Free energy of a mixed-spin Heisenberg cluster of seven sites

Quantum spins a of size 2 and b, c, d, e, f, g of size 1/2 have H = ΣJ S·S′ = a·b + a·c + a·d + a·e + a·f + 3 (b·c + b·d + c·d + e·f + f·g). With ħ and Boltzmann's constant 1, bound F = −T ln Z at T = 2.

Bounds are rounded outwards (lower ones down, upper ones up), and the gaps between them come from the printed numbers.

There are 5 × 2⁶ = 320 states. With X = S(S + 1) = 6 and 3/4, the means mₙ of Hⁿ over them are m₁ = 0, m₂ = ΣJ²XX′/3 = (5×(3/4)×6 + 5×9×(3/4)²)/3 = 255/16 and, with five triangles, abc, abd, acd, aef and bcd, m₃ = (2/3)ΣΠ(JX) − ΣJ³XX′/6 = (2/3)(4×81/8 + 729/64) − (1575/16)/6 = 291/16. Exact integer traces give the next ones as 160317/256, 225165/128, 137617467/4096, 580589541/4096.

Adding angular momenta, a·(b + c + d + e + f) ≥ −7, 3 (b·c + b·d + c·d) ≥ −9/4 and 3 f·(e + g) ≥ −3, so H ≥ −49/4. Parallel spins give the ceiling 35/4.

Z/320 is the mean over the spectrum of φ(x) = exp(−(1/2)x), whose derivatives alternate in sign. A Gauss, Radau or Lobatto rule replaces the spectrum by a few weighted nodes with the same first K moments. It fixes none, one or both of those two ends as nodes, and the others are the roots of an orthogonal polynomial. By Hermite's remainder it overestimates Z if it has a node at −49/4, and otherwise underestimates it.
K = 2: Radau gives (255/2656) φ(−49/4) + 0.9040 φ(255/196) ≈ 43.89 + 0.47, so F ≥ −19.122.
   Radau gives (245/296) φ(−51/28) + (51/296) φ(35/4) ≈ 2.0577 + 0.0022, so F ≤ −12.981.
K = 3: Lobatto gives 0.036818 φ(−49/4) + 0.83434 φ(−0.8106) + 0.12884 φ(35/4) ≈ 16.83 + 1.25 + 0.002, so F ≥ −17.327.
   Gauss, from the roots of 1360x² − 1552x − 21675, gives 0.57074 φ(−3.4622) + 0.4293 φ(4.603) ≈ 3.223 + 0.043, so F ≤ −13.903.
K = 4: Radau, from the roots of x² − 2.9653x − 13.564, gives 0.01373 φ(−49/4) + 0.6561 φ(−2.488) + 0.3302 φ(5.453) ≈ 6.277 + 2.276 + 0.022, so F ≥ −15.835.
   Radau, from the roots of 550960x² + 1470760x − 4956831, gives 0.375799 φ(−4.61774) + 0.54786 φ(1.9483) + 0.07634 φ(35/4) ≈ 3.7817 + 0.2068 + 0.0010, so F ≤ −14.303.
K = 5: Lobatto, from the roots of x² + 1.22691x − 10.1661, gives 0.004866 φ(−49/4) + 0.45744 φ(−3.8604) + 0.4707 φ(2.633) + 0.06695 φ(35/4) ≈ 2.224 + 3.152 + 0.126 + 0.001, so F ≥ −14.948.
   Gauss, from the roots of x³ − 2.147x² − 36.84x + 16.03, gives 0.26583 φ(−5.330) + 0.56754 φ(0.4266) + 0.16663 φ(7.050) ≈ 3.819 + 0.459 + 0.005, so F ≤ −14.445.
K = 6: Radau, from the roots of x³ − 3.899x² − 31.65x + 39.80, gives 0.002083 φ(−49/4) + 0.3386 φ(−4.680) + 0.5232 φ(1.144) + 0.1361 φ(7.436) ≈ 0.952 + 3.515 + 0.295 + 0.003, so F ≥ −14.660.
   Radau, from the roots of x³ + 2.94510x² − 23.2506x − 29.7826, gives 0.17405 φ(−5.9948) + 0.4977 φ(−1.176) + 0.2749 φ(4.225) + 0.05337 φ(35/4) ≈ 3.487 + 0.896 + 0.033 + 0.001, so F ≤ −14.507.

Twenty traces took 0.04 s. Gaps are relative to −T ln 320 − F, which is 2.99 at the last row's midpoint, and K = 11 is skipped.
K | F ≥ | F ≤ | gap
6 | −14.660 | −14.507 | 5.1%
7 | −14.560 | −14.524 | 1.2%
8 | −14.5377 | −14.5293 | 0.28%
9 | −14.5319 | −14.5303 | 0.054%
10 | −14.53091 | −14.53060 | 0.010%
12 | −14.5306543 | −14.5306473 | 0.00023%
13 | −14.53064914 | −14.53064826 | 2.9×10⁻⁵%
For the lower bound at K = 6, the bond-by-bond floor −75/4 gives −15.073, and the floor −7.74 from a certified diagonalization gives −14.555.

The susceptibility has χT = tr M²e^(−H/T)/Z, with M = ΣSᶻ. The same rules bound that trace, on the spectrum weighted by M², and it is divided by the opposite bound on Z. The mean of M² over all states is ΣX/3 = 7/2, that of M²H is (2/9)ΣJXX′ = 55/8, and higher powers of H give 2279/32, 46333/128, 1810775/512, 49274275/2048. With K = 12:
T | F ≥ | F ≤ | χT ≥ | χT ≤
8 | −47.087 | −47.086 | 2.765 | 2.766
4 | −24.823 | −24.822 | 2.262 | 2.263
2 | −14.531 | −14.530 | 1.704 | 1.705
1 | −10.270 | −10.265 | 1.23 | 1.25
1/2 | −9.35 | −8.71 | 0.24 | 5.15